Completing the square for a well between two plateaus

(a) A particle on the line has H = −d²/dx² + V with V = 8 tanh⁴x + (1/2) tanh²x + 4 tanh x (ħ²/2m = 1). E₀ is its lowest energy. Bound E₀ from below by factorizing H, and from above by a trial state.
(b) As in (a), with V = 8 tanh⁴x + tanh²x + 4 tanh x.
(c) As in (a), with V = 8 tanh⁴x + 4 tanh²x + 4 tanh x.

Bounds are rounded outwards (lower ones down, upper ones up). Gaps, and the percentages by which bounds miss, come from the rounded numbers as printed.

(a) Put t = tanh x ∈ (−1, 1), so that t′ = 1 − t² and V = 8t⁴ + t²/2 + 4t, which tends to 9/2 on the left and 25/2 on the right.

For real W(x), integrating ‖ψ′ + Wψ‖² by parts gives H = A†A + U, with A = d/dx + W and U = V + W′ − W². As A†A ≥ 0, E₀ ≥ inf U, and a number lies under U if the difference can be written with no negative term.

With W = at², U = (8 − a²)t⁴ − 2at³ + t²/2 + (2a + 4)t, and inf U is largest near a = −2.00. For W = −2t²,
  W′ = 4t³ − 4t and W² = 4t⁴
  U = 4t⁴ + 4t³ + t²/2
  U + 1/5 = 4t⁴ + 4t³ + t²/2 + 1/5 = 4(t² + t/2 − 1/8)² + (1/2)(t + 1/2)² + 1/80 ≥ 0
so E₀ ≥ −1/5 = −0.2.

With W = kt² + bt + a, U = (8 − k²)t⁴ − (2bk + 2k)t³ + (−2ak − b² − b + 1/2)t² + (−2ab + 2k + 4)t + b − a², and inf U is largest near a = 0.860, b = 1.33 and k = −1.27. For W = −4t²/3 + 5t/4 + 5/6,
  W′ = 8t³/3 − 5t²/4 − 8t/3 + 5/4 and W² = 16t⁴/9 − 10t³/3 − 95t²/144 + 25t/12 + 25/36
  U = 56t⁴/9 + 6t³ − 13t²/144 − 3t/4 + 5/9
  U − 9/20 = 56t⁴/9 + 6t³ − 13t²/144 − 3t/4 + 19/180 = (56/9)(t² + 27t/56 − 1/8)² + 19t²/1008 + 1/120 ≥ 0
so E₀ ≥ 9/20 = 0.45.

Upper bound. The mean energy of any trial state is at least E₀. Take ψ = φ = e^(−x) (sech x)^(5/2), so that ψ′/φ = −5t/2 − 1. Averaging over the normalized φ², (n + 5)⟨tⁿ⁺¹⟩ = n⟨tⁿ⁻¹⟩ − 2⟨tⁿ⟩, so ⟨t⟩ = −2/5, ⟨t²⟩ = 3/10 and ⟨t⁴⟩ = 13/80. Then
  kinetic = ⟨25t²/4 + 5t + 1⟩ = 15/8 − 2 + 1 = 7/8
  potential = ⟨8t⁴ + t²/2 + 4t⟩ = 13/10 + 3/20 − 8/5 = −3/20
and E₀ ≤ 7/8 − 3/20 = 29/40 = 0.725.

So 0.450 ≤ E₀ ≤ 0.725, a gap of 13% of the zero-point energy (2.08). Numerically (uncertified) E₀ ≈ 0.6956. On the same scale the lower bounds −0.200 and 0.450 miss it by 43% and 12%, and the upper by 1.4%. In the numerical state, and for the last W, ⟨A†A⟩ makes up 21% of E₀ − 9/20 and ⟨U − 9/20⟩ the other 79%.

(b) Put t = tanh x ∈ (−1, 1), so that t′ = 1 − t² and V = 8t⁴ + t² + 4t, which tends to 5 on the left and 13 on the right.

With W = at², U = (8 − a²)t⁴ − 2at³ + t² + (2a + 4)t, and inf U is largest near a = −2.00. For W = −2t²,
  W′ = 4t³ − 4t and W² = 4t⁴
  U = 4t⁴ + 4t³ + t²
  U = 4t²(t + 1/2)² ≥ 0
so E₀ ≥ 0.

With W = kt² + bt + a, U = (8 − k²)t⁴ − (2bk + 2k)t³ + (−2ak − b² − b + 1)t² + (−2ab + 2k + 4)t + b − a², and inf U is largest near a = 0.838, b = 1.45 and k = −1.20. For W = −t² + 8t/5 + 9/10,
  W′ = 2t³ − 8t²/5 − 2t + 8/5 and W² = t⁴ − 16t³/5 + 19t²/25 + 72t/25 + 81/100
  U = 7t⁴ + 26t³/5 − 34t²/25 − 22t/25 + 79/100
  U − 29/50 = 7t⁴ + 26t³/5 − 34t²/25 − 22t/25 + 21/100 = 7(t² + 13t/35 − 1/6)² + (4/525)(t − 7/8)² + 7/720 ≥ 0
so E₀ ≥ 29/50 = 0.58.

Upper bound. Take ψ = φ = e^(−x) (sech x)^(5/2), so that ψ′/φ = −5t/2 − 1. Averaging over the normalized φ², (n + 5)⟨tⁿ⁺¹⟩ = n⟨tⁿ⁻¹⟩ − 2⟨tⁿ⟩, so ⟨t⟩ = −2/5, ⟨t²⟩ = 3/10 and ⟨t⁴⟩ = 13/80. Then
  kinetic = ⟨25t²/4 + 5t + 1⟩ = 15/8 − 2 + 1 = 7/8
  potential = ⟨8t⁴ + t² + 4t⟩ = 13/10 + 3/10 − 8/5 = 0
and E₀ ≤ 7/8 = 0.875.

So 0.580 ≤ E₀ ≤ 0.875, a gap of 14% of the zero-point energy (2.12). Numerically (uncertified) E₀ ≈ 0.8469. On the same scale the lower bounds 0.000 and 0.580 miss it by 40% and 13%, and the upper by 1.3%. In the numerical state, and for the last W, ⟨A†A⟩ makes up 9% of E₀ − 29/50 and ⟨U − 29/50⟩ the other 91%.

(c) Put t = tanh x ∈ (−1, 1), so that t′ = 1 − t² and V = 8t⁴ + 4t² + 4t, which tends to 8 on the left and 16 on the right.

With W = at, U = 8t⁴ + (−a² − a + 4)t² + 4t + a, and inf U is largest near a = 1.54. For W = t,
  W′ = 1 − t² and W² = t²
  U = 8t⁴ + 2t² + 4t + 1
  U + 1/6 = 8t⁴ + 2t² + 4t + 7/6 = 8(t + 1/2)²(t − 1/2)² + 6(t + 1/3)² ≥ 0
so E₀ ≥ −1/6 > −0.167.

With W = bt + a, U = 8t⁴ + (−b² − b + 4)t² + (4 − 2ab)t + b − a², and inf U is largest near a = 0.826 and b = 2.42. For W = 7t/3 + 5/6,
  W′ = 7/3 − 7t²/3 and W² = 49t²/9 + 35t/9 + 25/36
  U = 8t⁴ − 34t²/9 + t/9 + 59/36
  U − 9/8 = 8t⁴ − 34t²/9 + t/9 + 37/72 = 8(t² − 1/4)² + (2/9)(t + 1/4)² ≥ 0
so E₀ ≥ 9/8 = 1.125.

With W = kt³ + bt + a, U = −k²t⁶ + (−2bk − 3k + 8)t⁴ − 2akt³ + (−b² − b + 3k + 4)t² + (4 − 2ab)t + b − a², and inf U is largest near a = 0.784, b = 2.27 and k = 0.763. For W = 4t³/5 + 11t/5 + 4/5,
  W′ = −12t⁴/5 + t²/5 + 11/5 and W² = 16t⁶/25 + 88t⁴/25 + 32t³/25 + 121t²/25 + 88t/25 + 16/25
  U = −16t⁶/25 + 52t⁴/25 − 32t³/25 − 16t²/25 + 12t/25 + 39/25
  U − 11/8 = (t + 3/8)²[(1 − t)[(t − 3/4)²(16t/25 + 28/25) + (17/40 − 33t/100)] + 507/6400] + (249t/25600 + 2089/81920) ≥ 0
so E₀ ≥ 11/8 = 1.375.

Upper bound. Take ψ = φ = e^(−3x/4) (sech x)^(11/4), so that ψ′/φ = −11t/4 − 3/4. Averaging over the normalized φ², (n + 11/2)⟨tⁿ⁺¹⟩ = n⟨tⁿ⁻¹⟩ − (3/2)⟨tⁿ⟩, so ⟨t⟩ = −3/11, ⟨t²⟩ = 31/143 and ⟨t⁴⟩ = 1179/12155. Then
  kinetic = ⟨121t²/16 + 33t/8 + 9/16⟩ = 341/208 − 9/8 + 9/16 = 14/13
  potential = ⟨8t⁴ + 4t² + 4t⟩ = 9432/12155 + 124/143 − 12/11 = 6712/12155
and E₀ ≤ 14/13 + 6712/12155 = 19802/12155 < 1.630.

So 1.375 ≤ E₀ ≤ 1.630, a gap of 11% of the zero-point energy (2.40). Numerically (uncertified) E₀ ≈ 1.6133. On the same scale the lower bounds −0.167, 1.125 and 1.375 miss it by 74%, 20% and 9.9%, and the upper by 0.70%. In the numerical state, and for the last W, ⟨A†A⟩ makes up 5% of E₀ − 11/8 and ⟨U − 11/8⟩ the other 95%.